Rabi model: third level of a sector

A doublet (σz = ±1, σ₊ = σ₋† = |↑⟩⟨↓|) couples to an untruncated oscillator a. In units of a's quantum,
H = a†a + 1.5σz + 0.6(a + a†)(σ₊ + σ₋).
Enclose the third-lowest eigenvalue E among the states that H connects to |0,↓⟩ (no quanta).

Bounds are rounded outwards (lower ones down, upper ones up). Gaps come from the printed numbers.

aσ₊ annihilates |0,↓⟩, and a†σ₊ and a†σ₋ alternately generate |0,↓⟩, |1,↑⟩, |2,↓⟩, |3,↑⟩, |4,↓⟩, …. In this chain d(n) = ⟨n|H|n⟩ and β(n) = ⟨n−1|H|n⟩², counting sites from 0.
|2j,↓⟩: d(2j) = 2j − 1.5, β(2j) = 0.36(2j).
|2j+1,↑⟩: d(2j+1) = (2j+1) + 1.5 = 2j + 2.5, β(2j+1) = 0.36(2j+1).
Thus d = −1.5, 2.5, 0.5, 4.5, 2.5, 6.5, 4.5, 8.5, … and β = 0, 0.36, 0.72, 1.08, 1.44, 1.8, 2.16, 2.52, ….

For any weight q > 0, a link can lower the energy by at most qψ(n)² + (β/q)ψ(n−1)², by a completed square. So H ≥ diag R, with R(n) = d(n) − q(n) − β(n+1)/q(n+1) and q(0) = 0. For the tail, q(2j) = 0.32(2j) and q(2j+1) = 0.64(2j+1) give
R(2j) = 2j − 1.5 − 0.32(2j) − 0.5625 = 1.36j − 2.0625,
R(2j+1) = 2j + 2.5 − 0.64(2j+1) − 1.125 = 0.72j + 0.735.
Beyond site 8, R(n) ≥ R(9) = 3.615 ≥ x = 1.63, so there the pivots of H − x, eliminated inwards by p(n) = d(n) − x − β(n+1)/p(n+1), are at least q(n). From q(9) = 5.76, rounding down:
p(8): 4.87 − 3.24/5.76 → 4.307
p(7): 6.87 − 2.88/4.307 → 6.201
p(6): 2.87 − 2.52/6.201 → 2.463
p(5): 4.87 − 2.16/2.463 → 3.993
p(4): 0.87 − 1.8/3.993 → 0.419
p(3): 2.87 − 1.44/0.419 → −0.567
p(2): −1.13 + 1.08/0.567 → 0.774
p(1): 0.87 − 0.72/0.774 → −0.061
p(0): −3.13 + 0.36/0.061 → 2.771
With two negative pivots, Sylvester's law of inertia allows at most two levels below x, so E ≥ 1.63.

Cutting the chain after site 8 can only raise each level (Ritz). At x = 1.633, rounding up:
p(8): 4.867 → 4.867
p(7): 6.867 − 2.88/4.867 → 6.276
p(6): 2.867 − 2.52/6.276 → 2.466
p(5): 4.867 − 2.16/2.466 → 3.992
p(4): 0.867 − 1.8/3.992 → 0.417
p(3): 2.867 − 1.44/0.417 → −0.586
p(2): −1.133 + 1.08/0.586 → 0.711
p(1): 0.867 − 0.72/0.711 → −0.145
p(0): −3.133 + 0.36/0.145 → −0.65
Three are negative, so E < 1.633.

Likewise, with more digits and enough sites to converge, for levels 1 to 4:
level | uncoupled | lower | upper
1 | −1.5 | −1.5968 | −1.5967
2 | 0.5 | −0.0363 | −0.0362
3 | 2.5 | 1.6314 | 1.6315
4 | 2.5 | 2.8450 | 2.8451
Levels 3 and 4 stay at least 1.21 apart.

Levels 2 to 4 have the mean spacing D ≈ 1.44. Each row is a separate certificate, whose pivots keep more digits than the worked ones.
last site kept | lower (pivots) | upper (chain cut there) | gap/D | time
2 | 0.65 (tail) | 2.89 | 1.6 | 3 ms
3 | 0.65 (tail) | 2.83 | 1.5 | 3 ms
5 | 1.608 | 1.696 | 0.061 | 3 ms
7 | 1.6304 | 1.6326 | 0.0015 | 5 ms
9 | 1.631448 | 1.631464 | 1.1e-5 | 5 ms
11 | 1.631456644 | 1.631456692 | 3.3e-8 | 4 ms
(tail): set by the least R further out.

The uncertified eigenvector's largest weights are 74.4% on |4,↓⟩, 9.0% on |3,↑⟩ and 8.4% on |5,↑⟩, with ⟨a†a⟩ ≈ 3.94 and ⟨σz⟩ ≈ −0.606.